An electron in a plane with charges 2 and −3 at a separation of 1.5: a lower bound from the local energy, built term by term

An electron moves in the xz plane around two fixed point charges on the z axis: A, of charge 2, at z = −0.75, and B, of charge −3, at z = 0.75. Its distances are a from A and b from B. E is the ground-state energy. In atomic units, without the constant Coulomb energy between A and B,
  H = −∇²/2 + V, with V = 3/b − 2/a.
A large variational calculation gives E ≈ −5.98795 (computed), and the continuum starts at 0. The task is to prove a lower bound without a basis set.

Use the elliptic coordinates λ = 2(a + b)/3 and μ = 2(a − b)/3, and let p = λ² − μ², so that λ ≥ 1, −1 ≤ μ ≤ 1 and V = 4λ/(3p) + 20μ/(3p). The lowest state is unique and has no nodes, so it is a function of λ and μ. With Δ = ∇²,
  |∇λ|² = 16(λ² − 1)/(9p), |∇μ|² = 16(1 − μ²)/(9p), ∇λ·∇μ = 0, Δλ = 16λ/(9p), Δμ = −16μ/(9p).

The local energy of φ = exp(−S) is
  W = Hφ/φ = V + ΔS/2 − |∇S|²/2.
For any state ψ of this form, integration by parts gives ⟨ψ|H − W|ψ⟩ = ∫|∇ψ − ψ∇φ/φ|²/2 ≥ 0, so E ≥ inf W (Barta's inequality). Here S must be finite inside the region. It may have cusps, but no kink across a line, which would add a delta function to W. W is concave in the coefficients of S, so optimizing them is a convex problem with one constraint for each configuration, and only a few constraints are active. Adding a multiple of f to S changes W at the rate Δf/2 − ∇S·∇f. It can raise the best bound by at most its coefficient times the sum of these rates, weighted by the active constraints' Lagrange multipliers. Limits are for ε → 0⁺. Where W diverges, the constraint is that its leading coefficient is not negative, and the rates are those of that coefficient. The rates use the printed coefficients. Multipliers and optimized values are only computed. The multipliers add up to 1, apart from those where W diverges, and negligible ones are left out. “Proved” means that W ≥ the bound, with its denominators cleared, was verified rigorously for all configurations by Bernstein subdivision. Proved bounds are rounded down, and the gaps and their percentages come from the bounds and E as printed.

Start with S = αλ + βμ, for which
  W = −8α²(λ² − 1)/(9p) − 8β²(1 − μ²)/(9p) + 4(2α + 3)λ/(9p) + 4(15 − 2β)μ/(9p).
With β = 3.2 and α = 2.81, E ≥ −7.06 is proved, which leaves a gap of 1.1 to the computed E.
At the optimum, the active constraints are:
  (1) λ = 1/ε + 1, μ = 0 (far away, in the midplane): W → −8α²/9, multiplier 0.53
  (2) λ = 1, μ = −0.92 (between A and B, 0.060 from A): W = −8β²/9 + 625α/108 + 575β/108 − 125/4, multiplier 0.47
Constraint (1) lies on λ = 1/ε + 1, where
  W → −8α²/9.

Each new term comes from a scan of simple ones, with constants sized from the variational wave function. Every candidate in turn is added, with all the coefficients roughly optimized, and one is picked by how much of the gap it closes, with a penalty for a long Δf. The other candidates shown are sampled afterwards, favouring those that gain, but leaving out any that beat it or nearly tie. Pairs of the candidates shown are tried too, though some may be skipped. A pair is kept only if it looks clearly better than those tried that include the term picked and have no tiny coefficient. The search also tries dropping a term that it added earlier, or changing any constant in it. These tries are reported only when they are adopted.

Round 1. About 40 candidates are tried for a term γf, including these:
  f = μ³, Δf = 16(2μ − 3μ³)/(3p).
  f = μ⁶, Δf = 32(5μ⁴ − 6μ⁶)/(3p).
  f = ln(3 + λ), Δf = (16λ/(3 + λ) − 16(λ² − 1)/(3 + λ)²)/(9p).
  f = ln(λ² + μ²), Δf = 64/(9(λ² + μ²)²).
  f = ln(1.5 + μ), Δf = (16(μ² − 1)/(1.5 + μ)² − 16μ/(1.5 + μ))/(9p).
  f = 1/λ, Δf = 16(1/λ − 2/λ³)/(9p).
One more from the sample is left out, because its weighted sum of rates is unreliable.
With all the coefficients optimized again:
  f | rates at (1), (2) | weighted sum | best γ | bound
  μ³ | 0, −5.8 | −2.7 | −0.034 | −6.97
  μ⁶ | 0, 21 | 9.9 | 0.0074 | −6.99
  ln(3 + λ) | 0, 1.4 | 0.66 | 2.5 | −6.08
  ln(λ² + μ²) | 0, 6.7 | 3.1 | 0.23 | −6.36
  ln(1.5 + μ) | 0, −3.3 | −1.6 | −0.057 | −6.98
  1/λ | 0, −5.8 | −2.7 | −0.32 | −6.26
Keep ln(3 + λ), so that S = αλ + βμ + γ ln(3 + λ).
With γ = 2.5, β = 3.04 and α = 2.346, E ≥ −6.089 is proved, which leaves a gap of 0.10.
At the optimum, the active constraints are:
  (1) λ = 1.255, μ = −0.92 (0.25 from A): multiplier 0.69
  (2) λ = 1, μ = −0.92 (between A and B, 0.060 from A): W = −8β²/9 + 625α/108 + 575β/108 + 625γ/432 − 125/4, multiplier 0.31
Constraint (2) lies on λ = 1, where
  W = −8β²/9 + 2(4α + γ + 6)/(9(1 − μ²)) + 4(15 − 2β)μ/(9(1 − μ²)).

Round 2. About 30 candidates are tried for a term δf, including these:
  f = μ⁵, Δf = 80(4μ³ − 5μ⁵)/(9p).
  f = μ²/λ, Δf = 16(2/λ − 2μ²/λ³ − 3μ²/λ)/(9p).
  f = ln(1.5 − μ), Δf = (16μ/(1.5 − μ) − 16(1 − μ²)/(1.5 − μ)²)/(9p).
  f = ln(1.5 + μ).
The rates are left out, because not all their weighted sums are reliable.
With all the coefficients optimized again:
  f | best δ | bound
  μ⁵ | −0.011 | −6.028
  μ²/λ | 0.029 | −6.074
  ln(1.5 − μ) | −1.3 | −5.994
  ln(1.5 + μ) | −0.063 | −6.027
Keep ln(1.5 − μ), so that S = αλ + βμ + γ ln(3 + λ) + δ ln(1.5 − μ).
With δ = −1.35, γ = 2.54, β = 2.5075 and α = 2.3175, E ≥ −5.9937 is proved, which leaves a gap of 0.0058.
At the optimum, the active constraints are:
  (1) λ = 1.26, μ = −1 (on the axis, 0.20 from A): multiplier 0.56
  (2) λ = 1, μ = −0.75 (between A and B, 0.19 from A): multiplier 0.44
  (3) λ = 1, μ = ε − 1 (at A): εW → 4α/9 + 4β/9 + γ/9 − 8δ/45 − 8/3, multiplier 2
Constraint (1) lies on μ = −1, where
  W = 8γλ/(9(3 + λ)(λ² − 1)) − 8γ/(9(3 + λ)²) + 4(10β − 4δ − 75)/(45(λ² − 1)) + 4(2α + 3)λ/(9(λ² − 1)) − 8(α + γ/(3 + λ))²/9.

Round 3. About 25 candidates are tried for a term ηf, including these:
  f = 1/λ.
  f = λμ², Δf = 16λ(2 − 3μ²)/(9p).
  f = μ³.
  f = μ²/(2 + μ²), Δf = (32(1 − 2μ²)/(2 + μ²) + 32(6μ⁴ − 5μ²)/(2 + μ²)² + 128(μ⁴ − μ⁶)/(2 + μ²)³)/(9p).
  f = μ⁶.
  f = μ⁵.
  f = λμ, Δf = 0.
The rates are left out, because not all their weighted sums are reliable.
With all the coefficients optimized again:
  f | best η | bound
  1/λ | −0.019 | −5.9908
  λμ² | no gain (meaning under about 1% of what is left to gain)
  μ³ | 0.0039 | −5.9919
  μ²/(2 + μ²) | 0.041 | −5.9916
  μ⁶ | −0.00039 | −5.9924
  μ⁵ | 0.00067 | −5.9922
  λμ | no gain
Keep 1/λ, so that S = αλ + βμ + γ ln(3 + λ) + δ ln(1.5 − μ) + η/λ.
With η = −0.02, δ = −1.35, γ = 2.01, β = 2.50705 and α = 2.43053, E ≥ −5.9909 is proved, which leaves a gap of 0.0030.
At the optimum, the active constraints are:
  (1) λ = 1.039, μ = −0.75 (0.22 from A): multiplier 0.44
  (2) λ = 1.407, μ = −0.75 (0.49 from A): multiplier 0.23
  (3) λ = 1.4, μ = −1 (on the axis, 0.30 from A): multiplier 0.18
  (4) λ = 1.04, μ = −1 (on the axis, 0.030 from A): multiplier 0.15

Round 4. Try other constants in the term ln(1.5 − μ), written as ln(1 + k − μ):
  k = 0.1: −5.99025
  k = 0.2: −5.98919
  k = 1: −5.99266
Keep k = 0.2, so that S = αλ + βμ + γ ln(3 + λ) + δ ln(1.2 − μ) + η/λ.
With η = −0.019, δ = −1.046, γ = 2.04, β = 2.57193 and α = 2.4237, E ≥ −5.98921 is proved, which leaves a gap of 0.0013.

In all, S = 2.4237λ + 2.57193μ + 2.04 ln(3 + λ) − 1.046 ln(1.2 − μ) − 0.019/λ
gives E ≥ −5.98921. The gap is 0.12% of the first one, and 0.021% of the binding energy. Optimized, all the terms give −5.98919, and leaving out one that was added earlier would give:
  without ln(3 + λ): −6.171
  without ln(1.2 − μ): −6.082